The Hartree–Fock weight in biacetyl, from energy moments

Biacetyl, C₄H₆O₂, has the SMILES CC(=O)C(C)=O, whose order numbers its heavy atoms. The conformer taken has these (x, y, z) in Å and their images under x → −x and (y, z) → (−y, −z): C1 (0, 0.85, −1.79), C2 (0, −0.23, −0.74), O3 (0, −1.43, −0.99), H on C1 (−0.88, 1.50, −1.66), H on C1 (0, 0.40, −2.78). Ĥ is the Coulomb Hamiltonian of 10 electrons (36 more are frozen) in 9 orbitals: 9ag² 2au² 9bu² 2bg² 10ag² of Hartree–Fock (RHF) in cc-pVDZ, and the span of their 4 most occupied MP2 natural virtuals. Its rounded integrals define a finite-basis problem, not the continuum one. Energies are in mEh, with totals counted from E(RHF) = −304.710 Eh. The Fock levels are 9ag −550 (41% on H), 2au −514 (24% on H), 9bu −501, 2bg −498, 10ag −408, 3au 212, 3bg 440, 10bu 845 and 11ag 944. Percentages are uncertified weights of orbitals on atoms (all H together) and, below, of vectors in excitations i → a of the RHF determinant (only the largest are listed).

ψ is the lowest of 1368 ¹Ag states (in C₂h), with energy E₀. Bound w = |⟨Φ|ψ⟩|², for the RHF determinant Φ, from its Lanczos coefficients a_k (diagonal) and b_k, which encode its energy moments, and a sharp floor under the second level. Bounds are rounded outwards. Widths are taken from the printed bounds; other table entries, intermediate steps and diagnostics use unrounded values.

As exceptions, (V/D)², the share of the variance and the share of the slack come from the printed numbers.

The second ¹Ag level (78% 2au → 3au), rounded down, is β = 415. A verified Cholesky factorization of Ĥ − β plus a rank-one term proves that only ψ lies below it (this step needs the whole matrix, and is not timed below). So w is Φ's whole weight below 415. These are the heaviest excitations in ψ, each with the norm V and mean energy D of its part of ĤΦ, and the first-order weight (V/D)² (all uncertified):
excitation | coupling V | energy D | (V/D)² | weight in ψ
2au 2bg → 3au 3bg | 128 | 1453 | 0.0078 | 0.011
2bg² → 3au² | 95 | 908 | 0.011 | 0.0092
2bg 10ag → 3au 10bu | 107 | 1560 | 0.0047 | 0.0033
2au² → 3au² | 57 | 1032 | 0.0031 | 0.0026
9bu 2bg → 3au 11ag | 109 | 1748 | 0.0039 | 0.0026

Their V² make up 41% of the variance, b₁² = 357.36². With a₁ = 0, Cantelli's inequality gives w ≥ 415²/(415² + 357.36²) ≈ 0.574. Next, a₂ = 1813.11, so the Ritz values are 906.555 ∓ √(906.555² + 357.36²) = −67.89 and 1881.00. As E₀ is below the first, averaging (Ĥ − 1881.00)² in Φ gives w ≤ (357.36² + 1881.00²)/1948.89² ≈ 0.966 (Gauss). For the other side, the pivots of the Lanczos matrix minus β start from d₁ = −415, with d₂ = 1813.11 − 415 + 357.36²/415 = 1705.8. Closing the chain with a* = β + b₂²/d₂ = 415 + 600.12²/1705.8 = 626.1 makes β an eigenvalue, with the levels −91.1, 415 and 2115.3 (Gauss–Radau) and the lowest eigenvector (1, −0.2549, 0.2133). No spectrum with these moments has less weight below β (Chebyshev–Markov–Stieltjes), so w ≥ 1/(1 + 0.2549² + 0.2133²) ≈ 0.900.

Repeating this for 8 steps (11 ms to find a_k and b_k), the lowest levels also enclose E₀ (Lehmann, Ritz). The last column uses the uncertified w = 0.95191:
k | a_k | b_k | d_k | a* | E₀ ≥ | E₀ ≤ | w ≥ | w ≤ | width/(1 − w)
1 | 0 | 357 | −415 | 107 | −307.8 | 0 | 0.574 | 1 | 8.9
2 | 1813 | 600 | 1706 | 626 | −91.1 | −67.8 | 0.900 | 0.966 | 1.4
3 | 2481 | 1269 | 1855 | 1283 | −78.4 | −73.1 | 0.938 | 0.958 | 0.42
4 | 2774 | 1185 | 1491 | 1356 | −76.2 | −74.8 | 0.9474 | 0.9537 | 0.13
5 | 3635 | 1399 | 2279 | 1274 | −75.47 | −75.15 | 0.9507 | 0.9525 | 0.037
6 | 3422 | 1653 | 2148 | 1688 | −75.326 | −75.234 | 0.95155 | 0.95215 | 0.012
7 | 3787 | 1731 | 2099 | 1842 | −75.290 | −75.259 | 0.95179 | 0.95202 | 0.0048
8 | 3960 | 1750 | 2118 | 1861 | −75.2783 | −75.2685 | 0.951878 | 0.951958 | 0.0017

At k = 3, 70% of the slack is in the lower bound, whose spectrum puts 0.027 at 415. The true second level has 9.9×10⁻⁵, and the heaviest excited levels have 0.011 at 863 (39% 2au² → 3au²), 0.0028 at 1487 (27% 2bg 10ag → 3au 10bu) and 0.0029 at 1912 (18% 9ag 10ag → 10bu²), uncertified. Lowering β to 170 or 23 would leave w ≥ 0.898 or 0.704. Knowing E₀ = −75.27 would give Eckart's w ≥ 415/490.27 ≈ 0.846, and Gordon's w ≤ 1/(1 + (75.27/357.36)²) ≈ 0.958, and then [0.9435, 0.9534] at k = 2, [0.9497, 0.9522] at k = 3 and [0.95141, 0.95201] at k = 4.

Varying C2–C4 (moving its two sides rigidly), with new orbitals each time:
C2–C4 | b₁ | a₂ | b₂ | β | w ≥ (Cantelli) | w at k = 2 | w later | heaviest excitation
1.30 Å | 355 | 1825 | 626 | 350 | 0.492 | [0.879, 0.966] | [0.9451, 0.9492] at k = 5 | 1.8% 2bg² → 3au²
1.55 Å | 357 | 1813 | 600 | 415 | 0.574 | [0.900, 0.966] | [0.9507, 0.9525] at k = 5 | 1.1% 2au 2bg → 3au 3bg
1.80 Å | 349 | 1709 | 586 | 446 | 0.619 | [0.903, 0.963] | [0.9472, 0.9518] at k = 4 | 1.2% 2au 2bg → 3au 3bg
2.10 Å | 338 | 1565 | 646 | 400 | 0.583 | [0.871, 0.960] | [0.9368, 0.9396] at k = 5 | 1.3% 10ag² → 10bu²
2.50 Å | 338 | 1461 | 742 | 268 | 0.385 | [0.760, 0.954] | [0.8860, 0.8889] at k = 7 | 6.2% 10ag² → 10bu²